A moment bootstrap for the t–J model on the decorated honeycomb lattice at n = 1/2

Spin-½ electrons move on an infinite two-dimensional lattice with sites A, B, C, D and E in each cell, and the operators c are projected so that no site is doubly occupied. Each cell's bonds, with the far end's cell offset in brackets, are A–C, B–C, B–D, B–E, D–A(1,0), E–A(0,1). Coordination numbers are 3 for A and B, and 2 for C, D and E.

  H = Σ_bonds [−t T_ij + J(S_i·S_j − (1/4) n_i n_j)],

with T_ij = Σ_σ (c†_iσ c_jσ + h.c.), n_i = n_i↑ + n_i↓ and S_i the spin at i. Here t = 1 and J = 0.3. There are n = 1/2 electrons per site, or 5/2 per cell, and e is the ground-state energy per site. Which families of operators raise the lower bound on e most?

Bounds on e are rounded outwards (lower ones down, upper ones up), and a tiny safety margin can shift even round values. Gaps and percentages come from the rounded bounds.

For any operators O_a, the matrix ⟨O_a† O_b⟩ is positive semidefinite. The expectation values (moments) of a ground state averaged over the symmetries of H obey this. So the least energy of all symmetric moments that do, and that have the given density, is a lower bound, which a sum of squares certifies. Sites are named by position, so B10 is site B of cell (1,0). The equations of motion
  [c↑(A11), H] = −[c↑(D01) + c↑(E10) + c↑(C11)] − 0.075 [n(D01) + n(E10) + n(C11)] c↑(A11) + 0.15([S(D01) + S(E10) + S(C11)]·σ c(A11))↑ + 0.5 n(A11) [c↑(D01) + c↑(E10) + c↑(C11)] − (S(A11)·σ [c(D01) + c(E10) + c(C11)])↑,
  [c↑(C00), H] = −[c↑(A00) + c↑(B00)] − 0.075 [n(A00) + n(B00)] c↑(C00) + 0.15([S(A00) + S(B00)]·σ c(C00))↑ + 0.5 n(C00) [c↑(A00) + c↑(B00)] − (S(C00)·σ [c(A00) + c(B00)])↑
suggest which O to try, with σ the Pauli matrices.

Positive density matrices on single bonds, kept throughout, give e ≥ −1.2001. At that optimum the amplitudes g = ⟨c†_i↑ c_j↑⟩ around site A have Σg² = 3 × 0.250² ≈ 0.188, about at Pauli's limit ⟨n↑⟩(1 − ⟨n↑⟩) = 0.250 × 0.750 ≈ 0.188. Operators are taken from windows: those of radius 0 to 8, counted in bonds, around the site C00 hold 1, 3, 7, 11, …, 51 and 69 sites. Taking as O every c_i and c†_i in the largest window gives −0.9554. That optimum has Σg² = 3 × 0.1894² ≈ 0.108. The site is empty, spin up or spin down with probabilities 0.411, 0.2945 and 0.2945, and Cauchy–Schwarz limits Σg² to 0.411 × 0.2945 ≈ 0.121. With windows of radius 0, 1, 2, 3, 5 and 8 this bound is −1.2001, −1.2001, −0.9986, −0.9751, −0.9615 and −0.9554.

Upper bounds come from trial states. Uncorrelated sites, filled at random, have energy −0.0225. A Fermi sea with one fixed spin direction on each site (a net spin of 0.25 per site) gives e ≤ −0.6542. Separate strips holding 23/24 of the bonds, in matrix-product states of bond dimension 120, give e ≤ −0.6750. A gap is the distance from a lower bound to −0.6750, relative to the energy −0.0225 + 0.6750 = 0.6525 gained over the uncorrelated sites.

Each round now tries every remaining family and keeps the best. One-site operators fill the window of radius 5, and the others that of radius 4, which has 18 bonds. Here a pair i, j is a bond; a triple i, j, k is any three connected sites; l is two bonds from i; ñ_i = n_i − 2/3. Adjoints and all spin components are included. The 5-site ρ is the density matrix of the sites A00 B00 C00 D00 E00. A ground state also has ⟨[H, O]⟩ = 0, which is tried for number-conserving O of low degree whose equation needs no new moments. Trials above a size limit were skipped. Each entry is the rise of the rounded lower bound, in percent of the distance 0.2804 from −0.9554 to the upper bound, and 0 stands for anything under 0.05.
family | new moments at first | round 1 | round 2 | round 3 | round 4
{n_i, S_i, c†_i c_j} | 208 | 55.4 | 0.4 | 0.3 | 0.1
c_i c_j | 42 | 0 | 0 | 0 | 0
ñ_i c_j | 201 | 36.7 | 1.6 | 0.9 | not tried
S_i c_j | 268 | 63.7 | kept | kept | kept
S_i S_j | 61 | 0 | 0 | 0 | 0
c_i c_j c_k | 179 | 0 | 0 | 0 | 0
c_i c_l | 73 | 0 | 0 | 0 | 0
ñ_i c_l | 297 | 1.4 | 0.1 | 0.2 | not tried
S_i c_l | 411 | 4.8 | 2.5 | 2.5 | kept
5-site ρ | 292 | 61.8 | 5.0 | kept | kept
⟨[H, O]⟩ = 0 | 0 | no equations | no equations | 0 | 0.1
Most of what 5-site ρ offered in round 1 is also supplied by S_i c_j. Most of what {n_i, S_i, c†_i c_j} offered in round 1 is also supplied by S_i c_j.

In the ladder each row adds to those above it. The last columns are some uncertified means at one optimum. Sums and limits use their unrounded values.
added | moments | largest matrix | seconds for this solve alone | lower bound | gap | T_ij | S_i·S_j | n_i n_j | Σg² | its Cauchy–Schwarz limit
bonds only | 5 | 2 | <0.1 | −1.2001 | 80% | 1.000 | 0.000 | 0.000 | 0.188 | 0.125
c_i | 78 | 69 | 0.2 | −0.9554 | 43% | 0.757 | −0.097 | 0.129 | 0.108 | 0.121
S_i c_j | 346 | 105 | 0.8 | −0.7768 | 16% | 0.617 | −0.067 | 0.136 | 0.071 | 0.125
5-site ρ | 616 | 105 | 1 | −0.7629 | 13% | 0.605 | −0.061 | 0.169 | 0.069 | 0.125
S_i c_l | 1277 | 151 | 7 | −0.7560 | 12% | 0.599 | −0.061 | 0.172 | 0.067 | 0.125
{n_i, S_i, c†_i c_j} | 1460 | 151 | 5 | −0.7556 | 12% | 0.598 | −0.063 | 0.173 | 0.067 | 0.125

From the bound −0.7556 after round 4, leaving out c_i costs 0.0121; S_i c_j costs 0.0106; 5-site ρ costs 0.0093; S_i c_l costs 0.0065; {n_i, S_i, c†_i c_j} costs 0.0004.

The gap 0.0806 of the best bound splits among the terms of H by the difference of their uncertified means:
term | coefficient per site | mean in the bound | in the best trial state | part of the gap
T_ij | −1.2 | 0.598 | 0.537 | 0.073
S_i·S_j | 0.36 | −0.063 | −0.038 | 0.009
n_i n_j | −0.09 | 0.173 | 0.185 | −0.001

Result: −0.7556 ≤ e ≤ −0.6750, a gap of 12%. The best mean-field energy found, −0.6542, is too high by 0.0208 to 0.1014.